Ground state of 3 logarithmic charges on the interval (−1, 3) beside 3 fixed charges

3 classical unit charges move on the interval (−1, 3), with the pair energy −ln|x − x′|. Each also has the energy U(x) = −(1/2) ln|x + 1| − 5 ln|x| − 2 ln|x − 3|, from a charge 1/2 fixed at −1, a charge 5 fixed at 0 and a charge 2 fixed at 3. Find the lowest energy E₀, and how many charges lie on each side of 0.

Bounds, including the cost of any other n, are rounded outwards (lower ones down, upper ones up). Gaps come from the printed bounds.

With the order fixed, and the number n of charges left of 0, every term is convex, so the energy lies above its tangent plane and a stationary point is that sector's minimum. Following Stieltjes, let y = Π(x − x_i). The force on x_i from the other mobile charges is y″/(2y′), and must equal U′ = −(1/2)/(x + 1) − 5/x − 2/(x − 3). So (x³ − 2x² − 3x)y″ + (15x² − 19x − 30)y′ vanishes at all 3 zeros of y, and is a multiple of y. The leading power fixes the factor as 51x + λ, with λ still free.

Moving 51xy to the left leaves a tridiagonal eigenvalue problem for λ:
1 ↦ −51x
x ↦ −36x² − 19x − 30
x² ↦ −19x³ − 42x² − 66x
x³ ↦ −69x³ − 108x²
The leading minors of λ minus this matrix, by the three-term recursion, are
λ
λ² + 19λ − 1530
λ³ + 61λ² − 3108λ − 64260
λ⁴ + 130λ³ − 951λ² − 317700λ − 1294380

The last has 4 real roots. Each gives a y with a different n, as isolating its zeros in interval arithmetic shows, so every sector is covered. Σx and E use the unrounded zeros.
λ | Σx | zeros | n | E, at least
−115.145 | −2.429 | −0.969, −0.841, −0.618 | 3 | 3.1499
−57.644 | 0.598 | −0.956, −0.765, 2.319 | 2 | −6.2460
−4.154 | 3.413 | −0.924, 1.841, 2.496 | 1 | −10.571695
46.943 | 6.102 | 1.434, 2.078, 2.591 | 0 | −9.8506
Each sector attains its E, so −10.571695 ≤ E₀ ≤ −10.571694, with n = 1. Any other n costs at least 0.72 more. For n = 1, y ≈ x³ − 3.413x² + 0.5879x + 4.246.

Cluster bounds, for comparison. Averaging over all subsets of m charges, E is 6/(m(m − 1)) times the mean energy of a subset in the weaker field tU, with t = (m − 1)/2. The same equation gives a subset's minimum. The last column is the gap per pair, relative to the unit coupling.
m | t | best positions | minimum | factor | lower bound | gap
2 | 1/2 | −0.924, 2.317 | −3.72032 | 3 | −11.161 | 20%